Contact forces on a line: energy bounds for AAABC with masses 3 : 1 : 6

Particles on a continuous line, at zero total momentum, have H = Σpᵢ²/2mᵢ − Σgᵢⱼ δ(xᵢ − xⱼ), with ħ = 1, masses m_A = 3, m_B = 1 and m_C = 6, and couplings g_AA = 3, g_AB = 4, g_AC = 4 and g_BC = 1. Like particles are bosons. Bound the bottom E of the spectrum of AAABC, and test its stability.

Bounds given as decimals are rounded outwards (lower ones down, upper ones up), and decimal values of ε down. Percentages come from the printed numbers.

Pairs. If the kinetic energy is shared out as Σaᵢⱼpᵢⱼ², with pᵢⱼ conjugate to xᵢ − xⱼ, each attractive pair contributes at least −g²/4a. With μ the reduced mass, the naive a = 1/(8μ) drops the pairs' overall motion, and Hall and Post's a = (mᵢ + mⱼ)/(2μΣm) does not. Their optimized version also mixes spectators' momenta into each pᵢⱼ (particles are numbered alphabetically). Percentages are gaps to the best upper bound, relative to its size.
The attractive pairs AA, AB, AC and BC get a = (1/12, 1/6, 1/16, 7/48) and E ≥ 3 × (−27) + 3 × (−24) + 3 × (−64) − 12/7 = −2427/7 (118%), or a = (1/8, 1/6, 9/64, 49/192) and E ≥ 3 × (−18) + 3 × (−24) + 3 × (−256/9) − 48/49 ≥ −212.4 (33%). With p₁₂ = (p₁ − p₂)/2, p₁₄ = (p₁ − p₄)/2 + (19/72)(p₂ + p₃) + (7/24)p₅, p₁₅ = (p₁ − p₅)/2 − (2/13)(p₂ + p₃) − (1/13)p₄ and p₄₅ = (p₄ − p₅)/2 − (23/68)(p₁ + p₂ + p₃), the shares can be a = (0.1238, 0.2358, 0.1418, 0.06377), rounded down, and E ≥ −194.0 (22%).

Orderings. Cut space into the orderings of the particles, and split each contact's g into shares y and y′ for the two orderings that meet there. In one ordering, give the particles numbers u that step up by y from left to right. Completing the squares |∂ᵢΨ + 2mᵢuᵢΨ|², with Σmu shifted to 0, absorbs those shares and leaves the energy ε = −2[Σmu² − (Σmu)²/Σm], so E ≥ min ε. One choice is y = g/2. Another is Barta's, 2mᵢuᵢ = −∂ᵢ ln ψ for ψ = exp(−Σκᵢⱼ|xᵢ − xⱼ|) with κ = μg, and then ε is ψ's local energy. Mirror images are counted together.
Here κ = 9/2 (AA), 3 (AB), 8 (AC) and 6/7 (BC).
ordering | ε for y = g/2 | 2mu from ψ | its ε
AAABC | −4767/32 | −20, −11, −2, 57/7, 174/7 | −1205/7
AAACB | −1023/8 | −20, −11, −2, 162/7, 69/7 | −1265/7
AABAC | −9303/32 | −20, −11, 15/7, 4, 174/7 | −1003/7
AABCA | −267/2 | −20, −11, 15/7, 62/7, 20 | −487/3
AACAB | −4743/32 | −20, −11, 50/7, 14, 69/7 | −517/3
AACBA | −4047/32 | −20, −11, 50/7, 27/7, 20 | −3469/21
ABAAC | −7935/32 | −20, −27/7, −5, 4, 174/7 | −927/7
ABACA | −471/2 | −20, −27/7, −5, 62/7, 20 | −3181/21
ACAAB | −150 | −20, −62/7, 5, 14, 69/7 | −3331/21
BAAAC | −5127/32 | −69/7, −14, −5, 4, 174/7 | −977/7
Halving is limited by AABAC, where u = (0, 3/2, 7/2, 11/2, 15/2) and E ≥ −2[1789/4 − (139/2)²/16] = −9303/32 (82%). Barta's choice is limited by AAACB, and gives E ≥ −1265/7 (13%).

Best shares. Maximizing min ε, with y + y′ ≥ g at each contact, is a convex problem, whose solution is rounded here. The last column compares its multipliers with the orderings' probabilities in the best one-term trial state, each rounded so that they add up to 1.
ordering | y | ε | probability
AAABC | 1.5, 1.5, 3.787, −1.445 | −159.7 | 0.047 / 0.047
AAACB | 1.5, 1.5, 2.093, 2.445 | −159.7 | 0.136 / 0.127
AABAC | 1.5, 2.448, 0.213, 1.559 | −159.6 | 0.048 / 0.050
AABCA | 1.5, 2.777, −0.138, 2.441 | −159.7 | 0.067 / 0.065
AACAB | 1.5, 2.179, 1.907, 2.3 | −159.7 | 0.179 / 0.170
AACBA | 1.5, 2.295, 1.138, 1.7 | −159.7 | 0.083 / 0.082
ABAAC | 1.235, 1.552, 1.5, 1.621 | −159.7 | 0.059 / 0.065
ABACA | 1.467, 1.223, 1.705, 2.379 | −159.7 | 0.082 / 0.084
ACAAB | 2.277, 1.821, 1.5, 2.533 | −159.7 | 0.176 / 0.175
BAAAC | 2.765, 1.5, 1.5, 1.723 | −159.7 | 0.123 / 0.135
So E ≥ −159.7, and with six decimals in y, E ≥ −159.63 (0.18%, 0.1 s).

Upper bounds. The state exp(−Σ c × gap between neighbours) is continuous if each rate c depends only on the two groups that the gap separates, and an ordering then has weight Π1/c, as does its mirror image.
Barta's ψ has c = 20 (A|AABC), 69/7 (B|AAAC), 174/7 (C|AAAB), 31 (AA|ABC), 167/7 (AB|AAC), 202/7 (AC|AAB) and 33 (BC|AAA), and the weighted mean of its ε gives E ≤ −158.9. Rates (20, 9.6, 26, 31, 24, 30, 32) give −159.13, and a sum of six such terms gives −159.35 (2.9 s).

Result. The same method bounds the fragments, whose energies are the break-up thresholds. For the whole cluster, −159.63 ≤ E ≤ −159.35. The thresholds obey E(AAAC) ≥ −110.15, E(AABC) ≥ −76.51, E(AAAB) ≥ −64.79 and E(AAC) + E(AB) ≥ −56.47, and the rest are no lower than the last, so AAABC is stable by at least 49.